Spin-polarized electrons in the n = 2 Landau level at ν = 3/5 with Thomas–Fermi repulsion: bounds in the thermodynamic limit

Spin-polarized electrons are restricted to the n = 2 Landau level of the infinite plane, at filling ν = 3/5. In units of the magnetic length ℓ and e²/ℓ, the potential's Fourier transform is 2πf(q)/q with f = q/(1/2 + q), the level's form factor is F(q) exp(−q²/4) with F = 1 − q² + (1/8) q⁴, and a uniform background cancels the q = 0 term. Bound e, the least energy per particle of a translation-invariant state.

Bounds are rounded outwards (lower ones down, upper ones up). Gaps come from the printed numbers.

A full level has the exchange energy −X, with X = ½∫ f F² exp(−q²/2) dq ≈ 0.20827 (rounded up), and uniform Hartree–Fock has e₀ = −νX ≈ −0.1250. Fourier components b_G of the local filling add Σ b_G² U(G)/(2ν), where U is the direct minus the exchange potential. These periodic states (the crystals are triangular), averaged over translations, bound e from above. Each shows its first shells with |b_G| > 0.002, with U at the unrounded G, and r collects the other shells and the rounding.
Stripes of wave number 1, G ≈ 1.00, 2.00, 3.00: e₀ + (5/6)·[2·0.303²·(−0.142) + 2·0.094²·(−0.075) + 2·0.062²·(−0.078) + r] ≤ −0.1489, with r ≈ −0.0008.
Hole crystal, G ≈ 1.70, 2.95, 3.41: e₀ + (5/6)·[6·0.193²·(−0.068) + 6·0.048²·(−0.079) + 6·0.018²·(−0.075) + r] ≤ −0.138, with r ≈ −2×10⁻⁵.
Two-hole bubbles, G ≈ 1.20, 2.09, 2.41: e₀ + (5/6)·[6·0.177²·(−0.125) + 6·0.012²·(−0.079) + 6·0.042²·(−0.087) + r] ≤ −0.1479, with r ≈ −0.003.
Three-hole bubbles, G ≈ 0.98, 1.70, 1.97: e₀ + (5/6)·[6·0.174²·(−0.141) + 6·0.019²·(−0.068) + 6·0.047²·(−0.074) + r] ≤ −0.1498, with r ≈ −0.00303.

The pair projector on relative angular momentum m has the Fourier transform 4π L_m(q²) exp(−q²/2), with Laguerre's L_m. A positive-definite interaction costs at least its Hartree energy less its self-energy, which for that projector is ν − (−1)^m per particle. Pairs with even m don't occur, so their energies can be changed freely, and the others can be lowered. So add any pair energies w_m with w_m ≤ 0 for odd m and P(q) = f F² + 2q Σ w_m L_m(q²) ≥ 0 for q ≥ 0. As hole pairs can't be negative, the number of pairs per particle at each odd m is also at least 2(2ν − 1)/ν = 2/3. Then e ≥ −X − (2/5) Σ_even w_m + (14/15) Σ_odd w_m.
With w₀, …, w₆ = −0.0556, 0, −0.0342, −0.0054, −0.0492, −0.0058, 0, Σ w_m L_m(x) = −0.1502 + 0.3104 x − 0.4036 x²/2! + 0.2602 x³/3! − 0.0782 x⁴/4! + 0.0058 x⁵/5!, at x = q². An exact root count shows P ≥ 0, with local minima of 0.00025 at q ≈ 1.09, 0.0038 at q ≈ 2.65 and 0.18 at q ≈ 3.91. So e ≥ −0.20827 + (−2/5)·(−0.139) + (14/15)·(−0.0112) ≥ −0.1632.

The table gives the best such bound, with w_m to six places, as more m are used, so its rows are separate certificates that can beat the more coarsely rounded working above. It also describes the dual optimum (uncertified): the rings where P = 0, which carry all its structure factor, and its pairs per particle in each channel, which would be 6/5 without correlations.
m ≤ | e ≥ | gap | first rings, q | pairs, m = 1, 3, … | time
0 | −0.2083 | 236% | – | – | 40 ms
2 | −0.2083 | 236% | – | – | 0.2 s
4 | −0.2083 | 236% | – | – | 0.2 s
6 | −0.1631 | 54% | 1.09, 2.65, 3.92 | 1.25, 0.67, 0.67 | 0.2 s
8 | −0.1627 | 52% | 1.11, 2.63, 3.78 | 1.23, 0.67, 0.67, 2.11 | 0.3 s
12 | −0.1627 | 52% | 1.11, 2.62, 3.73 | 1.23, 0.67, 0.67, 2.15 | 0.3 s
20 | −0.1627 | 52% | 1.11, 2.62, 3.62 | 1.23, 0.67, 0.67, 2.17 | 0.3 s
32 | −0.1627 | 52% | 1.11, 2.62, 3.62 | 1.23, 0.67, 0.67, 2.16 | 0.8 s
So −0.1627 ≤ e ≤ −0.1498, with the lower bound from the row m ≤ 8, whose own certificate isn't printed. Gaps are shares of e₀ − (−0.1498) = 0.0248, and include the trial state's error.

Other fillings, with m ≤ 20:
ν | e ≥ | e ≤ | best state tried
1/6 | −0.0917 | −0.0833 | electron crystal
1/4 | −0.1106 | −0.0983 | two-electron bubbles
1/3 | −0.1273 | −0.1113 | two-electron bubbles
2/5 | −0.1399 | −0.1205 | three-electron bubbles
1/2 | −0.1529 | −0.1349 | stripes of wave number 1